Testing the pair occupations of four fermion modes

Let pᵢ = ⟨nᵢ⟩ and pᵢⱼ = ⟨nᵢnⱼ⟩, in percent. Does any state, with any mixture of particle numbers, have these values?
  (a) p₁ = 60, p₂ = 55, p₃ = 70, p₄ = 45, p₁₂ = 30, p₁₃ = 35, p₁₄ = 15, p₂₃ = 30, p₂₄ = 15, p₃₄ = 30
  (b) p₁ = 22, p₂ = 62, p₃ = 50, p₄ = 50, p₁₂ = 12, p₁₃ = 10, p₁₄ = 12, p₂₃ = 32, p₂₄ = 30, p₃₄ = 18
  (c) p₁ = 60, p₂ = 62, p₃ = 54, p₄ = 36, p₁₂ = 30, p₁₃ = 22, p₁₄ = 28, p₂₃ = 26, p₂₄ = 24, p₃₄ = 26
  (d) p₁ = 64, p₂ = 60, p₃ = 46, p₄ = 40, p₁₂ = 40, p₁₃ = 18, p₁₄ = 18, p₂₃ = 26, p₂₄ = 22, p₃₄ = 12

(a) A two-body density matrix must obey the N-representability conditions D, G and Q. Their diagonal parts say that a pair's four outcomes have nonnegative probabilities, pᵢⱼ, pᵢ − pᵢⱼ, pⱼ − pᵢⱼ and 100 − pᵢ − pⱼ + pᵢⱼ:
modes | both | first only | second only | neither
1 2 | 30 | 30 | 25 | 15
1 3 | 35 | 25 | 35 | 5
1 4 | 15 | 45 | 30 | 10
2 3 | 30 | 25 | 40 | 5
2 4 | 15 | 40 | 30 | 15
3 4 | 30 | 40 | 15 | 15
For three modes, the unknown ⟨nᵢnⱼnₖ⟩ cancels between opposite outcomes. All three agree with probability 100 − pᵢ − pⱼ − pₖ + pᵢⱼ + pᵢₖ + pⱼₖ (the T1 condition), and i alone differs with pᵢ − pᵢⱼ − pᵢₖ + pⱼₖ (T2):
modes | agree | each alone differs
1 2 3 | 10 | 25, 30, 35
1 2 4 | 0 | 30, 25, 45
1 3 4 | 5 | 40, 20, 35
2 3 4 | 5 | 40, 25, 30

All pass. But X = n₁ + n₂ + n₃ + n₄ − 2 is a whole number, so X(X − 1)/2 ≥ 0. As n² = n, its mean in percent would be
  300 − 2p₁ − 2p₂ − 2p₃ − 2p₄ + p₁₂ + p₁₃ + p₁₄ + p₂₃ + p₂₄ + p₃₄ = 300 − 120 − 110 − 140 − 90 + 30 + 35 + 15 + 30 + 15 + 30 = −5,
so no state has these values.

(b) For pairs:
modes | both | first only | second only | neither
1 2 | 12 | 10 | 50 | 28
1 3 | 10 | 12 | 40 | 38
1 4 | 12 | 10 | 38 | 40
2 3 | 32 | 30 | 18 | 20
2 4 | 30 | 32 | 20 | 18
3 4 | 18 | 32 | 32 | 18
For triples:
modes | agree | each alone differs
1 2 3 | 20 | 32, 28, 20
1 2 4 | 20 | 28, 32, 20
1 3 4 | 18 | 18, 34, 30
2 3 4 | 18 | 18, 30, 34

All pass, and a mixture of occupations has these values: 20% 0001, 8% 0010, 18% 0100, 14% 0110, 18% 0111, 10% 1010, 12% 1101.

(c) For pairs:
modes | both | first only | second only | neither
1 2 | 30 | 30 | 32 | 8
1 3 | 22 | 38 | 32 | 8
1 4 | 28 | 32 | 8 | 32
2 3 | 26 | 36 | 28 | 10
2 4 | 24 | 38 | 12 | 26
3 4 | 26 | 28 | 10 | 36
For triples:
modes | agree | each alone differs
1 2 3 | 2 | 34, 28, 36
1 2 4 | 24 | 26, 36, 14
1 3 4 | 26 | 36, 34, 4
2 3 4 | 24 | 38, 26, 12

All pass. But X = n₁ + n₂ + n₃ − n₄ − 1 is a whole number, so X(X − 1)/2 ≥ 0. Its mean in percent would be
  100 − p₁ − p₂ − p₃ + 2p₄ + p₁₂ + p₁₃ − p₁₄ + p₂₃ − p₂₄ − p₃₄ = 100 − 60 − 62 − 54 + 72 + 30 + 22 − 28 + 26 − 24 − 26 = −4,
so no state has these values.

(d) For pairs:
modes | both | first only | second only | neither
1 2 | 40 | 24 | 20 | 16
1 3 | 18 | 46 | 28 | 8
1 4 | 18 | 46 | 22 | 14
2 3 | 26 | 34 | 20 | 20
2 4 | 22 | 38 | 18 | 22
3 4 | 12 | 34 | 28 | 26
For triples:
modes | agree | each alone differs
1 2 3 | 14 | 32, 12, 42
1 2 4 | 16 | 28, 16, 40
1 3 4 | −2 | 40, 34, 28
2 3 4 | 14 | 24, 30, 32

The negative entry for modes 1, 3 and 4 rules them out. In another form, X = n₁ + n₃ + n₄ − 1 is a whole number, so X(X − 1)/2 ≥ 0. Its mean in percent would be
  100 − p₁ − p₃ − p₄ + p₁₃ + p₁₄ + p₃₄ = 100 − 64 − 46 − 40 + 18 + 18 + 12 = −2,
so no state has these values.